The magnetization curve of the spin-1 Heisenberg bond-alternating diamond chain

Each cell n ∈ ℤ has spins aₙ, bₙ and cₙ of length 1 (ħ = 1), and

H = H₀ − h Sᶻ_total, with H₀ = Σₙ [aₙ·bₙ + aₙ·cₙ + 0.5 (bₙ·aₙ₊₁ + cₙ·aₙ₊₁) + 0.25 bₙ·cₙ].

Bound M, the ground state's Sᶻ per cell, for h ≥ 0.

Bounds on energies, M and h are rounded outwards (lower ones down, upper ones up). Widths come from the printed bounds.

Let e(h) be the ground-state energy per cell. At h = 2, the translates of

K = a₁·b₁ + a₁·c₁ + 0.5 b₁·a₂ + 0.5 c₁·a₂ + 0.25 b₁·c₁ − 1.5 aᶻ₁ − 0.5 aᶻ₂ − 2 bᶻ₁ − 2 cᶻ₁

add up to H. The lowest sectors of K begin at −5.614 for total Sᶻ = 0 (19 states), −5.613 for 1 (16), −5.268 for 2 (10) and −4.408 for 3 (4). So e(2) ≥ −5.614.

Below, L ≤ e comes in the same way from clusters of up to seven spins, with optimized weights. These are separate certificates, which are not printed, and L(2) = −5.534 improves on the bound from K. A matrix-product state with ⟨H₀⟩ ≤ ε and magnetization m (both rounded safely) gives e ≤ U = ε − hm, rounded up. Reversing all spins shows that M ≥ 0 for h > 0. A ground state at h is a trial state at h′, so (h′ − h)M ≤ U(h) − L(h′), and the best h′ on each side gives the last column. A cluster certificate proves M = 3 for h > 4.501.

h | ε | m | U | L | proved M
0 | −3.5084 | 1 | −3.5084 | −3.563 | within ±1.02
0.4 | −3.5084 | 1 | −3.9084 | −3.941 | 0.86 to 1.02
0.8 | −3.5084 | 1 | −4.3084 | −4.33 | 0.931 to 1.022
1.2 | −3.5084 | 1 | −4.7084 | −4.726 | 0.959 to 1.032
1.6 | −3.5084 | 1 | −5.1084 | −5.126 | 0.973 to 1.064
2 | −3.5084 | 1 | −5.5084 | −5.534 | 0.98 to 1.25
2.4 | −2.8715 | 1.2844 | −5.954 | −6.008 | 1.05 to 1.59
2.8 | −2.1179 | 1.5743 | −6.5259 | −6.589 | 1.29 to 1.88
3.2 | −1.2258 | 1.8715 | −7.2146 | −7.275 | 1.56 to 2.12
3.6 | −0.3447 | 2.1306 | −8.0148 | −8.059 | 1.84 to 2.37
4 | 0.8009 | 2.4321 | −8.9275 | −8.959 | 2.17 to 2.66
4.4 | 2.2565 | 2.7775 | −9.9645 | −9.988 | 2.51 to 2.97
4.8 | 3.25 | 3 | −11.15 | −11.15 | 3

The trial energy −3.5084 − h exceeds L(0) by at most 0.0546 and L(2) by at most 0.0256, so 1 − 0.0546/h ≤ M ≤ 1 + 0.0256/(2 − h) in between. For 0.5 ≤ h ≤ 1.5, this keeps M within 0.89 to 1.06, where 1 is 1/3 of saturation. The trial state at h = 0 has, averaged over n, ⟨aᶻₙ⟩ = −0.723, ⟨bᶻₙ⟩ = 0.861, ⟨cᶻₙ⟩ = 0.861, ⟨aₙ·bₙ⟩ = −1.371, ⟨aₙ·cₙ⟩ = −1.371, ⟨bₙ·aₙ₊₁⟩ = −1.016, ⟨cₙ·aₙ₊₁⟩ = −1.016 and ⟨bₙ·cₙ⟩ = 1.000.

At h = 1.2, the rows 0.4 and 2 give (−3.941 + 4.7084)/0.8 ≤ M ≤ (−4.7084 + 5.534)/0.8. That interval depends on the cluster (a run of sites in the order a₁, b₁, c₁, a₂, …) as follows. The row a₁…a₂ beats the −5.614 of K on the same cluster, because K has simple weights in place of the optimal ones.

best of up to three clusters of each length, by the sum of both L | L(0.4) | L(2) | M(1.2) | width, as a part of saturation | time
a₁…a₂ | −4.348 | −5.608 | 0.45 to 1.13 | 23% | 0.05 s
c₁…a₃ | −4.165 | −5.594 | 0.67 to 1.11 | 15% | 0.2 s
a₁…c₂ | −3.973 | −5.576 | 0.91 to 1.09 | 6.0% | 0.3 s
first table (up to 7 spins) | −3.941 | −5.534 | 0.959 to 1.032 | 2.4% | 0.7 s

The rounded table can't prove an exactly flat plateau, but it limits how wide one can be. A state of magnetization M has ⟨H₀⟩ ≥ L + hM for every row of the first table. To be a ground state it must lie at or below every trial energy, which is possible only between the fields listed here for chosen values of M.

M | ⟨H₀⟩ ≥ | lowest h | highest h
0 | −3.563 | 0 | (−3.5084 + 3.563)/1 ≤ 0.06
1 | −3.526 | 0 | (−2.8715 + 3.526)/(1.2844 − 1) ≤ 2.31
2 | −0.859 | (−0.859 + 2.1179)/(2 − 1.5743) ≥ 2.95 | (0.8009 + 0.859)/(2.4321 − 2) ≤ 3.85